The second heavy-hole miniband of a GaAs/AlGaAs superlattice with five layers in 9.3 nm

At zero in-plane momentum, a heavy hole's envelope u(z) has H = −(d/dz) p (d/dz) + V, with p = (38.1/m) meV nm² for a relative mass m. These model layers repeat without end:

layer | material | d (nm) | V (meV) | m
1 | Al0.3Ga0.7As | 1.5 | 150 | 0.38
2 | GaAs | 3 | 0 | 0.35
3 | Al0.2Ga0.8As | 0.8 | 100 | 0.37
4 | GaAs | 2.5 | 0 | 0.35
5 | Al0.1Ga0.9As | 1.5 | 50 | 0.36

Enclose miniband 2 for all Bloch vectors, in meV.

All bounds are rounded outwards (lower ones down, upper ones up). Widths, gaps and percentages come from the printed bounds.

A free (Neumann) cut lets u jump, so it can only lower the levels. A hard (Dirichlet) one forces u = 0, and can only raise them. Neither leaves any dependence on the Bloch vector. Cutting all five interfaces leaves boxes with levels V + p(jπ/d)², from j = 0 if free and j = 1 if hard. Here p ≈ 100.26, 108.86, 103.0, 108.86, 105.83 and pπ²/d² ≈ 439.8, 119.4, 1588, 171.9, 464.2. Rounded outwards, the free levels start 0, 0, 50 and the hard ones 120, 172, 478.

Cutting through the middles of layers 1 and 3 leaves two wells.

between layers | lowest free levels ≥ | lowest hard levels ≤
1 and 3 | 25.7, 124.6 | 65.6, 261.2
3 and 1 | 27.4, 108.7 | 56.2, 191.5

Sorted, these put miniband 2 in [27.4, 65.6] and miniband 3 above 108.7, which proves a gap between them.

Each level is certified by a count. A layer's solution with end values u and w gives ⟨H − E⟩ = a(u² + w²) − 2buw, where q = √(|E − V|/p), a = pq cot qd and b = pq/sin qd (hyperbolic if E < V). Adding these forms gives an exact Schur complement, a cyclic matrix in which neighbouring interfaces couple by −b (the last by +b if u is antiperiodic). So the levels below E number Σ ⌊qd/π⌋, over layers with E > V, plus that matrix's negative pivots (Wittrick–Williams).

By Floquet theory the bottom of miniband 2 is the second antiperiodic level. At E = 50.5, with p and q unrounded in the later columns:

layer | E − V | q | qd | a | b
1 | −99.5 | 0.9962 | 1.494 | 110.47 | 47.21
2 | 50.5 | 0.6811 | 2.043 | −37.90 | 83.27
3 | −49.5 | 0.6933 | 0.555 | 141.65 | 122.35
4 | 50.5 | 0.6811 | 1.703 | −9.84 | 74.79
5 | 0.5 | 0.0687 | 0.103 | 70.31 | 70.68

From the interface before layer 1, the diagonal is 180.78, 72.57, 103.75, 131.81, 60.47 and the corner entry 70.68. These rounded entries have pivots 181, 60.2, −11.4, 1450, 0.18, of the same signs as the exact ones, so the count is 0 + 1 = 1 and the bottom is above 50.5.

The top of miniband 2 is the second periodic level. At E = 59.9:

layer | E − V | q | qd | a | b
1 | −90.1 | 0.9480 | 1.422 | 106.7926 | 48.6923
2 | 59.9 | 0.7418 | 2.225 | −61.9738 | 101.7905
3 | −40.1 | 0.6240 | 0.499 | 139.2360 | 123.5210
4 | 59.9 | 0.7418 | 1.854 | −23.5434 | 84.1120
5 | 9.9 | 0.3058 | 0.459 | 65.5347 | 73.0927

From the interface before layer 1, the diagonal is 172.3273, 44.8188, 77.2622, 115.6926, 41.9913 and the corner entry −73.0927. These rounded entries have pivots 172, 31.1, −256, 175, −0.0062, of the same signs as the exact ones, so the count is 0 + 2 = 2 and the top is below 59.9.

Bisecting on the same count gives the levels for each choice of cut:

cut at | bottom ≥ | top ≤ | excess over the last row's width | time
every interface | 0 | 172 | 1734% | –
every barrier | 27.4 | 65.6 | 307% | 0.4 s
middle of layer 1 only | 50.0 | 60.8 | 15% | 80 ms on average
middle of layer 2 only | 43.9 | 113.8 | 645% | –
middle of layer 3 only | 30.3 | 60.2 | 219% | –
middle of layer 4 only | 35.4 | 107.7 | 671% | –
middle of layer 5 only | 47.5 | 69.6 | 136% | –
no cut | 50.52 | 59.90 | – | 57 ms

The free cut in layer 3 loses about 20 at the bottom. Adding γu² just after it and subtracting γu² just before it changes nothing in the uncut crystal, but makes the bound 50.35 at γ = −720, 50.52 at γ = −1400 and 50.48 at γ = −2900 meV nm. These γ are chosen from the uncut crystal's edge state, as about half, once and twice its p(du/dz)/u ≈ −1450 there.

With no cut, the bottom is also at most 50.53 and the top at least 59.89, so the width lies in [9.36, 9.38]. Miniband 1 ends in [30.29, 30.30], so the gap below lies in [20.22, 20.24]. Miniband 3 starts in [114.87, 114.88], so the gap above lies in [54.97, 54.99].